Sharing out the kinetic energy in HeH₄⁵⁺ as a piece of the simple cubic lattice

Nuclei 1–5, of charges 2, 1, 1, 1, 1, are fixed at (0,0,0), (1,0,0), (1,0,1), (1,1,1) and (2,1,1), in units of 0.6. An electron in ℝ³, at distances r₁, …, r₅ from them, has H = −½Δ − 2/r₁ − 1/r₂ − 1/r₃ − 1/r₄ − 1/r₅ in atomic units. How well do fragments of fewer than 5 nuclei bound its ground energy E from below?

Bounds are rounded outwards (lower ones down, upper ones up). Gaps, and the percentages of them closed, come from the printed bounds.

The point group is C₁, and no two sites are equivalent. The distances are
site | to 1 | to 2 | to 3 | to 4 | to 5
1 | 0 | 0.6 | 0.849 | 1.04 | 1.47
2 | 0.6 | 0 | 0.6 | 0.849 | 1.04
3 | 0.849 | 0.6 | 0 | 0.6 | 0.849
4 | 1.04 | 0.849 | 0.6 | 0 | 0.6
5 | 1.47 | 1.04 | 0.849 | 0.6 | 0

If H is an average of Hamiltonians with charges on fewer sites, E is at least the average of their ground energies, since H's ground state is a trial state for each of these fragments. Single atoms do best with charge 6 each and the weights 1/3, 1/6, 1/6, 1/6 and 1/6, which gives E ≥ −18. For more sites, a search with linear programs picks weights, and charges in steps of 0.5. Beyond pairs it skips some sets of sites, favouring the most spread out. Pairs are certified in spheroidal coordinates, larger fragments by Birman–Schwinger.

With nearest-neighbour pairs:
−½Δ − 4/r₁ − 2/r₂ (sites 0.6 apart) ≥ −11.490, weight 1/2
−½Δ − 4/r₃ − 2/r₄ (sites 0.6 apart) ≥ −11.490, weight 1/4
−½Δ − 2/r₄ − 4/r₅ (sites 0.6 apart) ≥ −11.490, weight 1/4
The charges add up: (1/2)(4) = 2 on {1}; (1/2)(2) = 1 on {2}; (1/4)(4) = 1 on {3}; (1/4)(2) + (1/4)(2) = 1 on {4}; (1/4)(4) = 1 on {5}. So E ≥ −(1/2)(11.490) − (1/4)(11.490) − (1/4)(11.490) ≥ −11.490.

With all pairs:
−½Δ − 3/r₁ − 3/r₃ (sites 0.849 apart) ≥ −8.868, weight 1/3
−½Δ − 3/r₁ − 3/r₅ (sites 1.47 apart) ≥ −6.865, weight 1/3
−½Δ − 3/r₂ − 3/r₄ (sites 0.849 apart) ≥ −8.868, weight 1/3
The charges add up: (1/3)(3) + (1/3)(3) = 2 on {1}; (1/3)(3) = 1 on {2}; (1/3)(3) = 1 on {3}; (1/3)(3) = 1 on {4}; (1/3)(3) = 1 on {5}. So E ≥ −(1/3)(8.868) − (1/3)(6.865) − (1/3)(8.868) ≥ −8.201.

With triples:
−½Δ − 1.5/r₁ − 2/r₂ − 2/r₄ (sites 0.6, 1.04, 0.849 apart) ≥ −6.928, weight 1/2
−½Δ − 2.5/r₁ − 2/r₃ − 2/r₅ (sites 0.849, 1.47, 0.849 apart) ≥ −7.657, weight 1/2
The charges add up: (1/2)(1.5) + (1/2)(2.5) = 2 on {1}; (1/2)(2) = 1 on {2}; (1/2)(2) = 1 on {3}; (1/2)(2) = 1 on {4}; (1/2)(2) = 1 on {5}. So E ≥ −(1/2)(6.928) − (1/2)(7.657) ≥ −7.293.

With quadruples:
−½Δ − 2/r₁ − 1/r₂ − 1/r₃ − 1.5/r₄ (sites 0.6, 0.849, 1.04, 0.6, 0.849, 0.6 apart) ≥ −6.730, weight 2/5
−½Δ − 2/r₁ − 1/r₂ − 1.5/r₃ − 2/r₅ (sites 0.6, 0.849, 1.47, 0.6, 1.04, 0.849 apart) ≥ −7.580, weight 3/10
−½Δ − 2/r₁ − 1.5/r₂ − 1.5/r₄ − 1.5/r₅ (sites 0.6, 1.04, 1.47, 0.849, 1.04, 0.6 apart) ≥ −7.632, weight 1/5
−½Δ − 2/r₁ − 1.5/r₃ − 1/r₄ − 1/r₅ (sites 0.849, 1.04, 1.47, 0.6, 0.849, 0.6 apart) ≥ −6.207, weight 1/10
The charges add up: (2/5)(2) + (3/10)(2) + (1/5)(2) + (1/10)(2) = 2 on {1}; (2/5)(1) + (3/10)(1) + (1/5)(1.5) = 1 on {2}; (2/5)(1) + (3/10)(1.5) + (1/10)(1.5) = 1 on {3}; (2/5)(1.5) + (1/5)(1.5) + (1/10)(1) = 1 on {4}; (3/10)(2) + (1/5)(1.5) + (1/10)(1) = 1 on {5}. So E ≥ −(2/5)(6.730) − (3/10)(7.580) − (1/5)(7.632) − (1/10)(6.207) ≥ −7.114.

All 5 nuclei together, with 8 Sturmian shells each, give −7.011 ≤ E ≤ −6.993 in 1.2 s. Gaps are measured from −6.993.
fragments | site sets tried | lower | gap/(−E) | previous gap closed | added time
atoms | 5 | −18 | 157% | – | –
nearest-neighbour pairs | 4 | −11.490 | 64% | 59% | 0.2 s
all pairs | 10 | −8.201 | 17% | 73% | 0.2 s
triples | 6 | −7.293 | 4.3% | 75% | 5.6 s
quadruples | 4 | −7.114 | 1.7% | 60% | 18 s

By weight, the chosen pairs are 1.06 apart, against 0.850 over all 10 pairs. Searching again without one pair takes −8.201 to −8.405 for {1,3}, −8.322 for {1,5} and −8.322 for {2,4}. The pair bound lets each fragment choose its own state, with these uncertified moments:
state | ⟨−½Δ⟩ | ⟨1/r⟩ at 1 | ⟨1/r⟩ at 2 | ⟨1/r⟩ at 3 | ⟨1/r⟩ at 4 | ⟨1/r⟩ at 5
{1,3}, charges 3, 3 | 4.65 | 2.25 | – | 2.25 | – | –
{1,5}, charges 3, 3 | 3.93 | 1.80 | – | – | – | 1.80
{2,4}, charges 3, 3 | 4.65 | – | 2.25 | – | 2.25 | –
all 5 | 2.7 | 1.83 | 1.86 | 1.72 | 1.46 | 1.05
On average they pay 4.41 of kinetic energy for 12.6 of attraction, where the real state pays 2.7 for 9.7.